Bounding an observable with 2-RDM conditions: two As–H σ bonds and one lone pair of arsine with its As–H4 bond stretched to 3.30 Å

Arsine (AsH₃, SMILES [AsH3]), with its As–H4 bond stretched from 1.50 to 3.30 Å. Bond lengths in Å: As–H3 1.50. We keep 6 electrons in 5 atom-centred combinations of RHF/def2-SVP orbitals, and freeze the other 30. They are 1 = sp(As→H3), 2 = s(H3), 3 = sp(As), 4 = p(As→H4), 5 = s(H4).

H = Σ h_pq E_pq + ½ Σ (pq|rs)(E_pq E_rs − δ_qr E_ps), where E_pq = a_p†a_q + b_p†b_q, and a and b annihilate up and down electrons. Our bounds are for this finite model, defined by these rounded integrals, with h_pq = h_qp, (pq|rs) = (qp|rs) = (rs|pq) and all others zero. Repulsion integrals under 2 were replaced by their mean field. All energies are in millihartree.
h11 = −1963, h22 = −1876, h33 = −2137, h44 = −1816, h55 = −1294, h12 = −317, h13 = −191, h14 = −24, h15 = 1, h23 = −49, h24 = −4, h25 = 4, h34 = −54, h35 = −3, h45 = 1
(11|11) = 471, (11|22) = 387, (11|33) = 387, (11|44) = 364, (11|55) = 159, (22|22) = 787, (22|33) = 261, (22|44) = 278, (22|55) = 147, (33|33) = 490, (33|44) = 371, (33|55) = 155, (44|44) = 378, (44|55) = 189, (55|55) = 599
(12|12) = 16, (13|13) = 51, (14|14) = 34, (23|23) = 6, (24|24) = 3, (34|34) = 64, (45|45) = 4
(11|12) = 24, (11|13) = 48, (11|14) = 3, (11|15) = −3, (11|23) = −2, (11|25) = −2, (11|45) = −10, (22|12) = 28, (22|13) = 51, (22|14) = 3, (22|15) = −2, (22|23) = −36, (22|24) = −5, (22|25) = −5, (22|34) = −3, (22|45) = −4, (33|12) = −11, (33|13) = −6, (33|14) = −5, (33|23) = 13, (33|34) = −4, (33|45) = −12, (44|12) = 2, (44|13) = 18, (44|14) = 7, (44|23) = 2, (44|34) = 15, (44|45) = −7, (55|14) = 11, (55|24) = 2, (55|25) = 2, (55|34) = 25, (55|35) = −5, (55|45) = −12
(12|13) = 14, (12|23) = −3, (13|23) = −12, (13|24) = −2, (13|34) = −4, (14|15) = −2, (14|34) = 20, (14|35) = −2, (14|45) = 2, (34|35) = −5, (34|45) = 4

We want two-sided bounds on A = E43, the bond order between sp(As) and p(As→H4), in the lowest singlet. Which conditions matter for it? The variational 2-RDM (two-electron reduced density matrix) lower bound, or bootstrap, is a semidefinite program. Its unknowns are the one- and two-body moments (expectation values), and it minimizes ⟨H⟩ under conditions that the true state meets. The moments that it finds, the minimizer, need not be those of any state. They can be taken real, and averaged over spin rotations. We start with the sum rules ⟨N⟩ = 6, ⟨E_pq N⟩ = 6⟨E_pq⟩ and ⟨S²⟩ = 0, and with ⟨O†O⟩ ≥ 0 for every O that removes two electrons (the P condition), adds two (Q) or moves one (G). To bound A, we minimize ⟨A⟩ or ⟨−A⟩ instead, with the ceiling ⟨H⟩ ≤ −7497.17, which is just above the energy of the trial state. At each step we try further conditions, going on to larger ones, up to a limit, if none gains much. We shortlist them by their results, and from that list keep the cheapest that narrows the range at least half as much as the best. Tables also give the gain in the energy bound.

For orbital 1, say, α1 = a1†a1, β1 = b1†b1, α1′ = 1 − α1, n1 = E11, m1 = 2 − n1, q1 = n1 − 1, S1 is its spin, and s1 projects on single occupation. A configuration lists the number of electrons in each orbital. We compare with a trial state, here the lowest singlet eigenvector, at −7497.175. Its main configurations, with their weights rounded down, are 11211 55.7%, 02211 20.3%, 20211 16.4%, 11202 2.9%, 11220 1.0%, 20202 1.0%. Numbers are computed in floating point unless they are called proved. Proved bounds are rounded outwards. Unproved energies and gains can be off by 1 in their last digit, as we round them so that they add up. Working uses the printed numbers, an expectation value given without working uses the unrounded moments, and a 0 may be a small number rounded.

The trial state has ⟨A⟩ = 0.0496. Adding λA to H, made Hermitian, would change its energy by λ⟨A⟩ − ½χλ² to second order, with χ = 2.13 per hartree. So actual states with a small extra energy g can shift ⟨A⟩ by about √(2χg). P, Q and G bound the energy by −7498.704, which is g = 1.534 below the ceiling, and that suggests a range of ±0.0808. Diagonalizing H + λA for all λ shows that actual singlet states within that g shift it by −0.0813 and +0.0799 at most.

Step 1. The range is −0.0334 to 0.1277, a width of 0.1611. We always look at the end that is further from the trial state's value. Here that is the lower end, the minimizer of ⟨A⟩. We show a few of the moments, rounded, in units of 10⁻⁴. We mostly pick ones that differ a lot from the trial state's, or that A or a test below depends on.
moment | meaning | trial state | minimizer
q1q4 | excess electrons in sp(As→H3) times excess electrons in p(As→H4) | −28 | −67
S1·S4 | spin correlation of sp(As→H3) and p(As→H4) | 202 | 372
S1·S5 | spin correlation of sp(As→H3) and s(H4) | −217 | −382
E43 | an electron from sp(As) to p(As→H4) | 496 | −334
E53 | an electron from sp(As) to s(H4) | 81 | 349
E54 | an electron from p(As→H4) to s(H4) | 4845 | 4967
E41n4 | an electron from sp(As→H3) to p(As→H4), times electrons in p(As→H4) | 32 | 236
Against the trial state, the minimizer changes the terms of H that move no electrons by −0.09. Among the others, it saves most on moving an electron from p(As→H4) to s(H4) (−1.14), then an electron from sp(As) to s(H4) (−0.60), then a pair from sp(As) to sp(As→H3) (−0.59).

In the first two steps we search separately for broken equations ⟨[H, E_pq]⟩ = 0, and may reserve a numbered test for one of them, even if other kinds of test promise more. To find the other numbered tests, we scan thousands of simple inequalities at the minimizer, and pick a few that it breaks, favouring short ones with a large estimated gain.

(1) An eigenstate's energy doesn't change to first order when sp(As) is rotated into p(As→H4), so ⟨[H, E43]⟩ = 0. We write out the commutator's largest terms, with the moments as plain numbers, and add the others last.
⟨[H, E43]⟩ = ⟨−36 + 15 s4 + 358 E43 + 140 E41 + 7 E54 − 121 E43n4 + 8 E54m4 + …⟩ = −36 + 15(0.923) + 358(−0.0334) + 140(0.0364) + 7(0.4967) − 121(−0.0225) + 8(0.313) + 1 ≈ −19.31, which is impossible.

Erdahl's T1 condition is ⟨O†O + OO†⟩ ≥ 0 for any sum O of products of three annihilators. The three-body terms cancel.
(2) This tests the amplitude for moving two electrons from s(H3) and p(As→H4) to sp(As→H3) and s(H4) with the T1 operators u = a1a2b4, v = b1a2a4 and w = a1b1a5, writing (u,v) for ⟨u†v + vu†⟩.
(u,u) = ⟨α1α2β4 + α1′α2′β4′⟩ = ⟨1 − α1 − α2 − β4 + α1α2 + α1β4 + α2β4⟩ = 10000 − 4810 − 5198 − 4851 + 17 + 2190 + 2664 = 12
(v,v) = ⟨β1α2α4 + β1′α2′α4′⟩ = ⟨1 − β1 − α2 − α4 + β1α2 + β1α4 + α2α4⟩ = 10000 − 4810 − 5198 − 4851 + 3016 + 2190 + 2415 = 2762
(w,w) = ⟨α1β1α5 + α1′β1′α5′⟩ = ⟨1 − α1 − β1 − α5 + α1β1 + α1α5 + β1α5⟩ = 10000 − 4810 − 4810 − 5184 + 1803 + 2387 + 2642 = 2028
(u,v) = ⟨−a1†b4†b1a4⟩ = 248
(u,w) = ⟨−a5†b1†b4a2⟩ = −52
(v,w) = ⟨−a1†a5†a4a2⟩ = −1281
For O = 20u − 2v − w, (O,O) = 400(12) + 4(2762) + 2028 − 80(248) − 40(−52) + 4(−1281) = −5008, which is impossible. The trial state gives 5308.

T2 is like T1, but for products of a creator followed by two annihilators. Braces limit O to some orbitals. Three sets in braces give the orbitals for each of O's three factors. Doublet or quartet limits O to that spin. We can ask that a few orbitals have a positive reduced density matrix, with only the electron numbers and spins that the other orbitals can complete. Its higher moments are new unknowns, shared with any other condition on those orbitals. The Brillouin conditions are ⟨[H, E_pq]⟩ = 0, which holds in any eigenstate.
A condition's cost is its number of Lagrange multipliers: one for an equation or inequality, and r(r + 1)/2 for each spin block with r rows, which makes 1000 for P, Q and G.
To search for good orbitals for a type of condition, we estimate the gains of many choices for the end that we look at, solve with up to three of the most promising, and list the best for that end. Other candidates may just take the orbitals of a numbered test. In all we solve with 13 conditions, and list 7.
condition | cost | energy gain | least ⟨A⟩ | greatest ⟨A⟩ | width
(1) alone | 1 | 0.000 | 0.0086 | 0.0868 | 0.0782
(2) with any coefficients | 6 | 0.080 | −0.0313 | 0.1261 | 0.1574
Brillouin conditions | 10 | 0.000 | 0.0240 | 0.0729 | 0.0489
T1 on {1}{1,2}{4,5} | 24 | 0.140 | −0.0294 | 0.1248 | 0.1542
T1 on {1,2,3} | 37 | 0.381 | −0.0252 | 0.1171 | 0.1423
quartet T2 on {1,2,5} | 45 | 0.289 | −0.0252 | 0.1206 | 0.1458
density matrix of {1,2,4} | 91 | 0.551 | −0.0162 | 0.1124 | 0.1286
The Brillouin conditions close 0% of the energy gap, but 70% of the range. We keep (1) alone.

Step 2. We look at the lower end, the minimizer of ⟨A⟩.
moment | meaning | trial state | minimizer
s4 | p(As→H4) singly occupied | 9283 | 9153
S1·S5 | spin correlation of sp(As→H3) and s(H4) | −217 | −367
E41 | an electron from sp(As→H3) to p(As→H4) | 121 | 627
E43 | an electron from sp(As) to p(As→H4) | 496 | 86
E54 | an electron from p(As→H4) to s(H4) | 4845 | 5091

(3) An eigenstate's energy doesn't change to first order when p(As→H4) is rotated into s(H3), so ⟨[H, E24]⟩ = 0.
⟨[H, E24]⟩ = ⟨−275 E41 + 262 E42 + 9 E21 − 503 E42m2 − 94 E42n4 − 5 s2 + 2.5 + …⟩ = −275(0.0627) + 262(0.0372) + 9(0.97) − 503(0.0141) − 94(0.0507) − 5(0.6036) + 2.5 + (−2.31) ≈ −13.45, which is impossible.

(4) This tests the spins and occupations of sp(As→H3), p(As→H4) and s(H4) with the T2 operators u = b4†a4a5, v = b5†a4a5 and w = b1†a1a5.
(u,u) = ⟨α4β4′α5 + α4′β4α5′⟩ = ⟨β4 − α4β4 + α4α5 − β4α5⟩ = 4847 − 270 + 46 − 4621 = 2
(v,v) = ⟨α4α5β5′ + α4′α5′β5⟩ = ⟨β5 + α4α5 − α4β5 − α5β5⟩ = 5197 + 46 − 4621 − 581 = 41
(w,w) = ⟨α1β1′α5 + α1′β1α5′⟩ = ⟨β1 − α1β1 + α1α5 − β1α5⟩ = 4802 − 1802 + 2395 − 2640 = 2755
(u,v) = ⟨b5†b4 − b5†b4α4 − b5†b4α5⟩ = 2545 − 930 − 1621 = −6
(u,w) = ⟨−a1†b4†b1a4⟩ = 232
(v,w) = ⟨−a1†b5†b1a4⟩ = 19
For O = 14u + 2v − w, (O,O) = 196(2) + 4(41) + 2755 + 56(−6) − 28(232) − 4(19) = −3597, which is impossible. The trial state gives 1633.

We solve with 12 conditions, and list 7.
condition | cost | energy gain | least ⟨A⟩ | greatest ⟨A⟩ | width
(3) alone | 1 | 0.000 | 0.0143 | 0.0813 | 0.0670
(4) alone | 1 | 0.130 | 0.0116 | 0.0865 | 0.0749
Brillouin conditions | 10 | 0.000 | 0.0240 | 0.0729 | 0.0489
T1 on {1,2,3} | 37 | 0.381 | 0.0103 | 0.0820 | 0.0717
T2 on {1,2}†{5}{1,2} | 46 | 0.300 | 0.0112 | 0.0835 | 0.0723
density matrix of {1,4,5} | 91 | 0.305 | 0.0143 | 0.0833 | 0.0690
density matrix of {1,2,4} | 91 | 0.551 | 0.0171 | 0.0795 | 0.0624
We keep the Brillouin conditions.

Step 3. We look at the lower end, the minimizer of ⟨A⟩.
moment | meaning | trial state | minimizer
S1·S4 | spin correlation of sp(As→H3) and p(As→H4) | 202 | 348
S1·S5 | spin correlation of sp(As→H3) and s(H4) | −217 | −355
E43 | an electron from sp(As) to p(As→H4) | 496 | 240
E54 | an electron from p(As→H4) to s(H4) | 4845 | 5271
E23q1 | an electron from sp(As) to s(H3), times excess electrons in sp(As→H3) | −167 | −111

(5) This tests the amplitude for moving two electrons from sp(As) to sp(As→H3) and s(H3) with the T1 operators u = a1a2b2, v = a1a2b3 and w = a2a3b3.
(u,u) = ⟨α1α2β2 + α1′α2′β2′⟩ = ⟨1 − α1 − α2 − β2 + α1α2 + α1β2 + α2β2⟩ = 10000 − 4814 − 5200 − 5200 + 23 + 3016 + 2182 = 7
(v,v) = ⟨α1α2β3 + α1′α2′β3′⟩ = ⟨β3′ + α1α2 − α1β3′ − α2β3′⟩ = 47 + 23 − 34 − 29 = 7
(w,w) = ⟨α2α3β3 + α2′α3′β3′⟩ = ⟨α2 − α2α3′ − α2β3′ + α3′β3′⟩ = 5200 − 33 − 29 + 36 = 5174
(u,v) = ⟨−b2†b3 + b2†b3α1 + b2†b3α2⟩ = −(−21) + (−64) + 52 = 9
(u,w) = ⟨−a1†b2†b3a3⟩ = −223
(v,w) = ⟨−a1†a3α2 + a1†a3β3′⟩ = −56 + 3 = −53
For O = 20u − 11v + w, (O,O) = 400(7) + 121(7) + 5174 − 440(9) + 40(−223) − 22(−53) = −2893, which is impossible. The trial state gives 3716.

(6) This tests the amplitude for moving an electron from s(H3) to p(As→H4) with the T2 operators u = b1†a1a2, v = b5†a4a5 and w = b5†a2a5.
(u,u) = ⟨α1β1′α2 + α1′β1α2′⟩ = ⟨β1 − α1β1 + α1α2 − β1α2⟩ = 4814 − 1817 + 23 − 3016 = 4
(v,v) = ⟨α4α5β5′ + α4′α5′β5⟩ = ⟨β5 + α4α5 − α4β5 − α5β5⟩ = 5200 + 37 − 4593 − 612 = 32
(w,w) = ⟨α2α5β5′ + α2′α5′β5⟩ = ⟨β5 + α2α5 − α2β5 − α5β5⟩ = 5200 + 2791 − 2578 − 612 = 4801
(u,v) = 0
(u,w) = ⟨a1†b5†b1a5⟩ = 237
(v,w) = ⟨a4†a2α5 − a4†a2β5⟩ = 125 − (−79) = 204
For O = 19u + 6v − w, (O,O) = 361(4) + 36(32) + 4801 + 228(0) − 38(237) − 12(204) = −4057, which is impossible. The trial state gives 3164.

A triangle inequality says that the probabilities of an occupation pattern on three spin orbitals and of its opposite have a nonnegative sum.
We solve with 11 conditions, and list 7.
condition | cost | energy gain | least ⟨A⟩ | greatest ⟨A⟩ | width
(6) alone | 1 | 0.068 | 0.0263 | 0.0729 | 0.0466
(5) with any coefficients | 6 | 0.039 | 0.0247 | 0.0725 | 0.0478
T1 on {1,2,3} | 37 | 0.415 | 0.0260 | 0.0699 | 0.0439
quartet T2 on {1,2,3}†{1,2,4}{2,4,5} | 171 | 0.511 | 0.0281 | 0.0687 | 0.0406
T2 on {2,4,5}†{5}{2,3,4} | 216 | 0.283 | 0.0275 | 0.0709 | 0.0434
T1 on {1,2,3,4} | 220 | 0.755 | 0.0314 | 0.0659 | 0.0345
all triangle inequalities | 240 | 0.003 | 0.0240 | 0.0729 | 0.0489
We keep quartet T2 on {1,2,3}†{1,2,4}{2,4,5}.

Step 4. We look at the lower end, the minimizer of ⟨A⟩. The unit is now 10⁻⁵.
moment | meaning | trial state | minimizer
s4 | p(As→H4) singly occupied | 92829 | 91555
s5 | s(H4) singly occupied | 93141 | 91935
E43 | an electron from sp(As) to p(As→H4) | 4958 | 2810
E54 | an electron from p(As→H4) to s(H4) | 48452 | 52164
E54n5 | an electron from p(As→H4) to s(H4), times electrons in s(H4) | 30228 | 32683

(7) This tests the amplitude for moving an electron from p(As→H4) to s(H4) with the T1 operators u = a3a5b5, v = a4a5b5 and w = a3a4b5.
(u,u) = ⟨α3α5β5 + α3′α5′β5′⟩ = ⟨α3′ − α3′α5 − α3′β5 + α5β5⟩ = 5815
(v,v) = ⟨α4α5β5 + α4′α5′β5′⟩ = ⟨1 − α4 − α5 − β5 + α4α5 + α4β5 + α5β5⟩ = 111
(w,w) = ⟨α3α4β5 + α3′α4′β5′⟩ = ⟨α3′ − α3′α4 − α3′β5 + α4β5⟩ = 45898
(u,v) = ⟨−a4†a3 + a4†a3α5 + a4†a3β5⟩ = −212
(u,w) = ⟨−a5†a4α3′ + a5†a4β5⟩ = 16346
(v,w) = ⟨a5†a3 − a5†a3α4 − a5†a3β5⟩ = −829
For O = 11u − 6v − 4w, (O,O) = 121(5815) + 36(111) + 16(45898) − 132(−212) − 88(16346) + 48(−829) = −8277, which is impossible. The trial state gives 11823.

We solve with 13 conditions, and list 8.
condition | cost | energy gain | least ⟨A⟩ | greatest ⟨A⟩ | width
(7) with any coefficients | 6 | 0.024 | 0.0284 | 0.0687 | 0.0403
T1 on {5}{3,4}{4,5} | 16 | 0.038 | 0.0285 | 0.0686 | 0.0401
quartet T2 on {1,4}†{1,4,5}{2,4,5} | 78 | 0.026 | 0.0288 | 0.0684 | 0.0396
density matrix of {1,2,3} | 91 | 0.410 | 0.0308 | 0.0642 | 0.0334
T1 on {1,2,4,5} | 220 | 0.028 | 0.0286 | 0.0685 | 0.0399
density matrices of {1,2,3}, {1,2,4}, {1,2,5} and {1,3,4} | 364 | 0.509 | 0.0337 | 0.0621 | 0.0284
all of T1 | 875 | 0.605 | 0.0370 | 0.0614 | 0.0244
T2 on {4,5}†{1,2,4}{2,3,4,5} | 991 | 0.109 | 0.0299 | 0.0676 | 0.0377
We keep the density matrices of {1,2,3}, {1,2,4}, {1,2,5} and {1,3,4}.

Step 5. We look at the lower end, the minimizer of ⟨A⟩.
moment | meaning | trial state | minimizer
s4 | p(As→H4) singly occupied | 92829 | 91914
s5 | s(H4) singly occupied | 93141 | 92325
E43 | an electron from sp(As) to p(As→H4) | 4958 | 3374
E54 | an electron from p(As→H4) to s(H4) | 48452 | 51197
E54n5 | an electron from p(As→H4) to s(H4), times electrons in s(H4) | 30228 | 31992

(8) This tests the amplitude for moving an electron from p(As→H4) to s(H4) with the T1 operators u = a3a5b5, v = a4a5b5 and w = a3a4b5.
(u,u) = ⟨α3α5β5 + α3′α5′β5′⟩ = ⟨α3′ − α3′α5 − α3′β5 + α5β5⟩ = 5565
(v,v) = ⟨α4α5β5 + α4′α5′β5′⟩ = ⟨1 − α4 − α5 − β5 + α4α5 + α4β5 + α5β5⟩ = 63
(w,w) = ⟨α3α4β5 + α3′α4′β5′⟩ = ⟨α3′ − α3′α4 − α3′β5 + α4β5⟩ = 46077
(u,v) = ⟨−a4†a3 + a4†a3α5 + a4†a3β5⟩ = −221
(u,w) = ⟨−a5†a4α3′ + a5†a4β5⟩ = 16017
(v,w) = ⟨a5†a3 − a5†a3α4 − a5†a3β5⟩ = −866
For O = 14u − 11v − 5w, (O,O) = 196(5565) + 121(63) + 25(46077) − 308(−221) − 140(16017) + 110(−866) = −19284, which is impossible. The trial state gives 12439.

T2′ extends T2 by letting each of its two squares add its own single annihilators, on any of the same orbitals, to O.
We solve with 13 conditions, and list 6.
condition | cost | energy gain | least ⟨A⟩ | greatest ⟨A⟩ | width
(8) with any coefficients | 6 | 0.022 | 0.0345 | 0.0621 | 0.0276
T1 on {5}{3,4}{4,5} | 16 | 0.029 | 0.0347 | 0.0621 | 0.0274
T1 on {1,3,4,5} | 220 | 0.080 | 0.0355 | 0.0614 | 0.0259
density matrix of {1,3,4,5} | 475 | 0.426 | 0.0436 | 0.0546 | 0.0110
T2 on {4,5}†{1,2,3}{1,2,3,4} | 543 | 0.042 | 0.0345 | 0.0618 | 0.0273
T2′ on {1,2,4}†{4,5}{1,4,5} | 573 | 0.017 | 0.0342 | 0.0621 | 0.0279
We keep the density matrix of {1,3,4,5}.

For comparison, we add whole conditions to P, Q and G in place of ours.
condition | cost | energy gap | width | width with the Brillouin conditions too
all of T1 | 875 | 0.468 | 0.0898 | 0.0254
all of T2′ | 10455 | 0.003 | 0.0115 | 0.0031

For the conditions that we kept, the Lagrange multipliers write A and −A as constants plus terms with nonnegative expectation values (sum-of-squares certificates, too long to print). Rounding them and the trial state, checking in exact arithmetic and rounding the result outwards proves 0.0435 ≤ ⟨A⟩ ≤ 0.0547.